The inverse-distance sum at Se in BSe⁻ from energy bounds alone

BSe⁻ has a bond of 1.84 Å, with z pointing from B to Se. Ĥ is the Coulomb Hamiltonian of 10 electrons (30 more are frozen) in 8 orbitals: 8σ² 9σ² 4π⁴ 10σ² of Hartree–Fock (RHF) in aug-cc-pVDZ, and the 3 virtual combinations closest to the STO-3G space. Its rounded integrals define a finite-basis problem, not the continuum one. Energies are in mEh, with totals counted from E(RHF) = −2424.499 Eh. The Fock levels are 8σ −685 (79% on Se), 9σ −319 (60% on Se), 4π −151 (86% on Se), 10σ −117 (79% on B), 5π 413 (86% on B) and 11σ 700 (59% on B). Percentages are uncertified weights of orbitals on atoms and, below, of vectors in excitations i → a of the RHF determinant (only the largest are listed).

ψ is the lowest of 328 ¹A₁ states (in C₂v), and A is the inverse-distance sum at Se, Σ1/r over the active electrons, with r measured from the Se nucleus (in a₀⁻¹). Operators are projected on these states. Enclose ⟨A⟩ in ψ from the concavity of the lowest energy of Ĥ + λA, using a sharp floor under the second level and these trial states, found anew at each λ in fixed orbitals: configuration interaction truncated by excitation rank. Bounds are rounded outwards. Widths are taken from the printed bounds; other table entries, intermediate steps and diagnostics use unrounded values.

As exceptions, the worked example's bounds on ⟨A⟩, its δ, each λ* and ratios quoted in the text come from the printed numbers. The Ritz bound U is rounded up, and Temple's L down.

Shell by shell, RHF gives 2×0.6337 (8σ) + 2×0.4746 (9σ) + 4×0.4942 (4π) + 2×0.2968 (10σ) ≈ 4.787. A's spectrum lies between A₋ = 3.3 and A₊ = 5.58. With ψ as a trial state, the lowest ¹A₁ level of Ĥ + λ(A − 4.79) obeys E₀(λ) ≤ E₀(0) + λ(⟨A⟩ − 4.79). So ⟨A⟩ is enclosed by a Ritz bound U ≥ E₀(0) and Temple's L = E − σ²/(β − E) ≤ E₀(±λ), where E and σ are a trial state's mean energy and spread. β is the second level (at λ = 0, 90% 4π → 5π) rounded down, and is proved by an untimed Cholesky factorization after lifting the lowest state. λ is in mEh per a₀⁻¹.

CISDT (127 functions) has U = −52.70. At λ = 200, L = −61.298 − 56.112²/(197 + 61.298) ≈ −73.49, so ⟨A⟩ ≥ 4.79 + (−73.49 + 52.70)/200 ≈ 4.68. At λ = −200, L = −53.364 − 44.096²/(213 + 53.364) ≈ −60.67, so ⟨A⟩ ≤ 4.79 + (−52.70 + 60.67)/200 ≈ 4.83.
λ | E | σ | β | L | ⟨A⟩
−1000 | −150.86 | 49.8 | 164 | −158.73 | ≤ 4.90
−500 | −71.87 | 44.0 | 208 | −78.79 | ≤ 4.85
−200 | −53.36 | 44.1 | 213 | −60.67 | ≤ 4.83
−100 | −51.88 | 46.2 | 212 | −59.97 | ≤ 4.87
−50 | −52.00 | 47.6 | 210 | −60.65 | ≤ 4.95
0 | −52.71 | 49.1 | 208 | −61.98 | –
50 | −53.99 | 50.8 | 206 | −63.93 | ≥ 4.56
100 | −55.85 | 52.6 | 203 | −66.54 | ≥ 4.65
200 | −61.30 | 56.1 | 197 | −73.49 | ≥ 4.68
500 | −91.44 | 63.9 | 166 | −107.33 | ≥ 4.68
1000 | −186.95 | 58.0 | 81 | −199.53 | ≥ 4.64

Summed over excited states, the uncertified curvature −E₀″(0) is χ = 2×0.0997²/335 (77% 4π → 5π) + 2×0.135²/553 (71% 10σ → 11σ) + 2×0.127²/740 (55% 9σ → 11σ) + 2×0.0824²/976 (32% 8σ → 11σ) + … ≈ 0.000233. If the uncertainty δ = U − L(0) = 9.28 and χ stayed constant, ±λ would give a width of 2δ/λ + χλ, which is least, 0.13, at λ* = √(18.56/0.000233) ≈ 280. Of the actual 0.15, rounding aside, about 59% comes from the errors of L, 32% from curvature and the rest from the error of U.

For each trial space, trying round λ in a range set by λ*, the excitation gap and A's spread, and with the width in units of 0.0185, the distance from RHF's 4.7873 to the uncertified true 4.7688:
trial | dimension | ms each | δ | λ* | best λ tried | lower | upper | width
RHF | 1 | <0.1 | 290 | 1600 | ±500 | 3.7 | A₊ | 100
CISD | 44 | 0.5 | 31 | 520 | ±500 | 4.65 | 4.93 | 15
CISDT | 127 | 2 | 9.3 | 280 | ±200 | 4.68 | 4.83 | 8.1
CISDTQ | 251 | 3 | 1.3 | 110 | ±100 | 4.743 | 4.794 | 2.8
CISDTQ5 | 309 | 5 | 0.063 | 23 | ±20 | 4.763 | 4.775 | 0.65

From CISDT to CISDTQ5, δ shrinks 150-fold and the width 12-fold. The RHF value, 4.7873, is first excluded by CISDTQ5, and that proves that correlation in this space lowers ⟨A⟩ by 0.012 to 0.025 a₀⁻¹. Of the uncertified shift, −0.0185, changes of occupation (chiefly 9σ −0.027, 4π −0.048, 10σ −0.035, 5π +0.090 and 11σ +0.025) supply −0.0086. The other −0.0099 is off-diagonal, A_pq times the density matrix, with its largest terms from 4π–5π (4×0.110×(−0.0556) ≈ −0.024) and 10σ–11σ (2×0.112×0.0366 ≈ 0.0082).

Varying B–Se, with new orbitals but λ kept near its best value above, CISDTQ5 gives:
B–Se | RHF value | β − U | δ | λ | lower | upper
1.60 Å | 4.935 | 321 | 0.034 | ±20 | 4.9160 | 4.9234
1.84 Å | 4.787 | 262 | 0.063 | ±20 | 4.763 | 4.775
2.20 Å | 4.638 | 192 | 0.070 | ±20 | 4.608 | 4.621
2.50 Å | 4.552 | 144 | 0.039 | ±20 | 4.5203 | 4.5299
2.90 Å | 4.463 | 97 | 0.014 | ±10 | 4.4390 | 4.4446

So ⟨A⟩ falls at each step from 1.60 Å to 2.90 Å.